Four protons in the 0h11/2 shell with a Gaussian force: bounds on the lowest I = 0 level

Four protons occupy one j = 11/2 orbit, a finite basis of 12 states, as in the simplest model of ¹⁵⁰Er on a ¹⁴⁶Gd core. In MeV,
H = −2 n₀ − 1.69 n₂ − 1.21 n₄ − 0.81 n₆ − 0.52 n₈ − 0.28 n₁₀,
where n_J counts the pairs of angular momentum J = 0, 2, …, 10. The pair energies come, scaled and rounded, from an attraction ∝ exp(−r²/μ²) that acts only in even partial waves, with μ = 2 in units of the oscillator length. Bound E, the lowest of the two levels with total spin I = 0.

After allowing for any numerical error, bounds are rounded outwards (lower ones down, upper ones up), and the certificate's collected terms down. Gaps and percentages come from the printed numbers.

⟨H⟩ depends only on the mean n_J ≥ 0, so minimizing it under any conditions that every state obeys bounds E from below. There are 4·3/2 = 6 pairs, so E ≥ 6·(−2) = −12. Written as a sum over pairs, I² fixes X = 6 n₂ + 20 n₄ + 42 n₆ + 72 n₈ + 110 n₁₀ at I(I + 1) + 4·2·j(j + 1) = 286. These sum rules give −7.528, at n₀ = 17/5 and n₁₀ = 13/5.

The square of the rank-k multipole operator (k = 2, …, 11) can't be negative. Recoupled into pairs, it is G_k = 4 + 2 Σ R_k(J) n_J ≥ 0, with R_k(J) = −12{11/2 11/2 J; 11/2 11/2 k} (a 6j symbol). With v particles unpaired (the seniority), the quasi-spin Casimir gives n₀ = (4 − v)(10 − v)/24. The levels divide into 1 with v = 0 and 1 with v = 4, so n₀ ≤ 5/3.

Of these 11 inequalities the minimum violates six. Each step imposes the violated one that raises the bound most. Only the closest runners-up are named, and bounds come from the unrounded minima.
1. G₃ = 4 − (6006 n₀ + 3198 n₂ − 1058 n₄ − 2730 n₆ + 294 n₈ + 2574 n₁₀)/3003 is −5.03 there. Imposing G₃ ≥ 0 gives E ≥ −6.444, at n₀ = 15/7, n₆ ≈ 2.03 and n₁₀ = 31/17. In its place, G₁₁ (which was −2.8) would give −6.604, G₅ (which was −4.5) would give −7.024 and n₀ ≤ 5/3 would give −7.132.
2. G₁₁ = 4 − (58786 n₀ + 35530 n₂ + 10659 n₄ + 1463 n₆ + 77 n₈ + n₁₀)/29393 is −0.387 there. Imposing G₁₁ ≥ 0 gives E ≥ −6.421, at n₀ ≈ 1.697, n₄ ≈ 1.582, n₆ ≈ 0.6616 and n₁₀ ≈ 2.060. In its place, G₅ (which was −2.9) would give −6.421, G₉ (which was −1.9) would give −6.423 and n₀ ≤ 5/3 would give −6.426.
3. G₇ = 4 − (461890 n₀ − 204782 n₂ + 127585 n₄ − 114855 n₆ + 182055 n₈ + 27775 n₁₀)/230945 is −0.19 there. Imposing G₇ ≥ 0 gives E ≥ −6.420, at n₀ = 5/3, n₂ ≈ 0.07079, n₄ ≈ 1.506, n₆ = 26/37 and n₁₀ = 76/37. In its place, G₉ (which was −0.094) would give −6.420.
Now all 11 hold. For a certificate, subtract the conditions with rounded multipliers, collect terms, and give all 6 pairs the lowest coefficient:
H ≥ H − 0.1794 G₃ − 0.06863 G₁₁ − 0.004589 G₇ − 0.01245 (X − 286)
≥ 2.5502 − 1.4948 n₀ − 1.4948 n₂ − 1.4948 n₄ − 1.4949 n₆ − 1.3951 n₈ − 1.4952 n₁₀
≥ 2.5502 − 6·1.4952 ≥ −6.421. The unrounded certificate, which isn't printed, proves the stronger −6.420.
Leaving out one group at a time, the linear program falls to −7.132 without the odd-rank G_k, and can spare seniority or the even-rank G_k.

Trial states in this sector bound E from above. The one of seniority 0, with n_J ≈ 1.67, 0.33, 0.60, 0.87, 1.13, 1.40, gives E ≤ −6.305. One of greatest G₂, with n_J ≈ 1.34, 0.06, 2.02, 0.53, 0.09, 1.97, gives E ≤ −6.241. The best I = 0 vector in 33 determinants (10 ms), with n_J ≈ 1.63, 0.22, 1.05, 0.78, 0.67, 1.66, gives E ≤ −6.3312. The best vector's excess of 0.0898 MeV over −6.421 comes from the certificate's terms (multiplier times value in the unrounded state), led by 0.1001·0.667 for n₈ (74%), 0.1794·0.0944 for G₃ (19%) and 0.06863·0.0620 for G₁₁ (5%).

For O of the form a†a†a† (T1) or a†a†a (T2), the three-body terms of O†O + OO† ≥ 0 cancel, which leaves 28 matrix conditions on the n_J, of size ≤ 6. Step 3 violates twelve, above all T2 at rank 5/2. That one implies −67 n₀ + 52 n₂ + 111 n₄ + 15 n₆ + 160 n₈ − 67 n₁₀ ≥ 0, where step 3 has −68, and this cut alone gives −6.409. With all 28, a minimum (uncertified) has n_J ≈ 1.61, 0.21, 1.14, 0.75, 0.57, 1.72.
conditions | E ≥ | gap | time
sum rules | −7.528 | 57% | <1 ms
linear program | −6.420 | 4.2% | 1 ms
+ T1 | −6.420 | 4.2% | 20 ms
+ T2 | −6.3381 | 0.33% | 50 ms
Gaps to the upper bound are shares of the 2.0957 MeV of binding below −4.2355, the mean energy of all states. So −6.3381 ≤ E ≤ −6.3312 MeV, with the lower bound from the T2 row, whose own certificate isn't printed.

Nearby spins have these numbers of levels, two lower bounds and upper bound.
I | levels | linear program | + T1, T2 | E ≤
0 | 2 | −6.42 | −6.34 | −6.33
2 | 3 | −6.31 | −6.15 | −6.05
3 | 1 | −6.21 | −5.98 | −5.16
4 | 4 | −6.13 | −5.97 | −5.76
5 | 2 | −5.97 | −5.76 | −5.14
6 | 4 | −5.84 | −5.68 | −5.36
7 | 2 | −5.63 | −5.43 | −4.87
8 | 4 | −5.45 | −5.26 | −5.04
The ground state lies at or below −6.33. Run on all 15 possible spins, listed or not, the linear program proves that it has I = 0, the least bound among the rest being −6.31 at I = 2.